A Delsarte–Yudin test of an eigenspace embedding of the triangular graph T(9) as a ground state of −ln r on S²⁶

N = 36 classical particles lie on the unit sphere in ℝ²⁷, and r is the chord between two. The energy E sums −ln r over all 630 pairs, and E₀ is its minimum. The candidate is the vertices of the triangular graph T(9), which is distance-regular with intersection array {14, 6; 1, 4}, projected on the eigenspace −2 of its adjacency matrix and normalized.

Bounds are rounded outwards (lower ones down, upper ones up). Unlike other decimals, differences from a bound (also as percentages) use its printed value.

A vertex has 14, 21 others at graph distances 1, 2. The eigenvalue equation for the inner products t_i at distance i reads 14t₁ = −2, 1 + 7t₁ + 6t₂ = −2t₁, so they are −1/7, 1/21. Their squares sum to 4/3 over all vertices, which confirms the dimension 36/(4/3) = 27.

With t = x·y = 1 − r²/2, a pair has f(t) = −½ ln(2 − 2t). The zonal polynomials of S²⁶ are P₁ = t, P₂ = (27t² − 1)/26, P₃ = (29t³ − 3t)/26, … Decimals are calculated from unrounded values, and then rounded.
t | partners n | f | P₂ | P₃
−1/7 | 14 | −0.413339 | −11/637 | 59/4459
1/21 | 21 | −0.322179 | −23/637 | −647/120393
So E/N = ½ Σ n f = −6.27625. The candidate's structure factors S_k = 1 + Σ n P_k are S₁ = 0, S₂ = 0, S₃ = 6148/5733, so it's a 2-design. Any configuration's S_k are sums of squares, and for h = Σ c_k P_k,
2E/N = 36c₀ − h(1) + Σ n (f − h) + Σ_(k≥1) c_k S_k.
A bound needs h ≤ f and c₁, c₂, … ≥ 0.

Interpolating f at its own −1/7, −1/7, 1/21, 1/21 gives Newton coefficients −0.413339, 0.4375, 0.215744, 0.146407, and h = −0.337297 + 0.515283 P₁ + 0.241321 P₂ + 0.131262 P₃. It proves E₀/N ≥ −6.3467, and misses the candidate by (c₃S₃)/2 ≈ 0.070.

In an ideal 2-design, the 35 partners would have Σt = −1, Σt² = 1/3. Radau quadrature puts them at −1 and the root of 51t + 1, with weights 0.32, 34.68. The divided differences of f at −1, −1/51, −1/51 are
order 0: −0.693147, −0.356283, −0.356283
order 1: 0.343602, 0.490385
order 2: 0.149718
Newton's products expand as
t + 1 = 1 + P₁
(t + 1)(t + 1/51) = 26/459 + (52/51) P₁ + (26/27) P₂
So h = −0.341065 + 0.496256 P₁ + 0.144173 P₂. The slack f − h = (t + 1)(t + 1/51)² f⁽³⁾(ξ)/6 is nonnegative, like every derivative of f. Hence E₀/N ≥ (36c₀ − h(1))/2 ≈ (36 × (−0.341065) − 0.29936)/2, and
−6.2889 ≤ E₀/N ≤ −6.2762.

These bounds differ by 0.0127, which is 3.3% of the 0.383 saved over random positions. Of the slack, 61.6% comes from t = −1/7 and 38.4% from t = 1/21. The candidate is not a ground state: numerical descent reaches a verified E/N ≤ −6.2807, which is below the candidate's E/N by 0.00445, or 35% of the gap. So −6.2889 ≤ E₀/N ≤ −6.2807.

Lower degrees give −6.312 (degree 1, contacts at −0.029).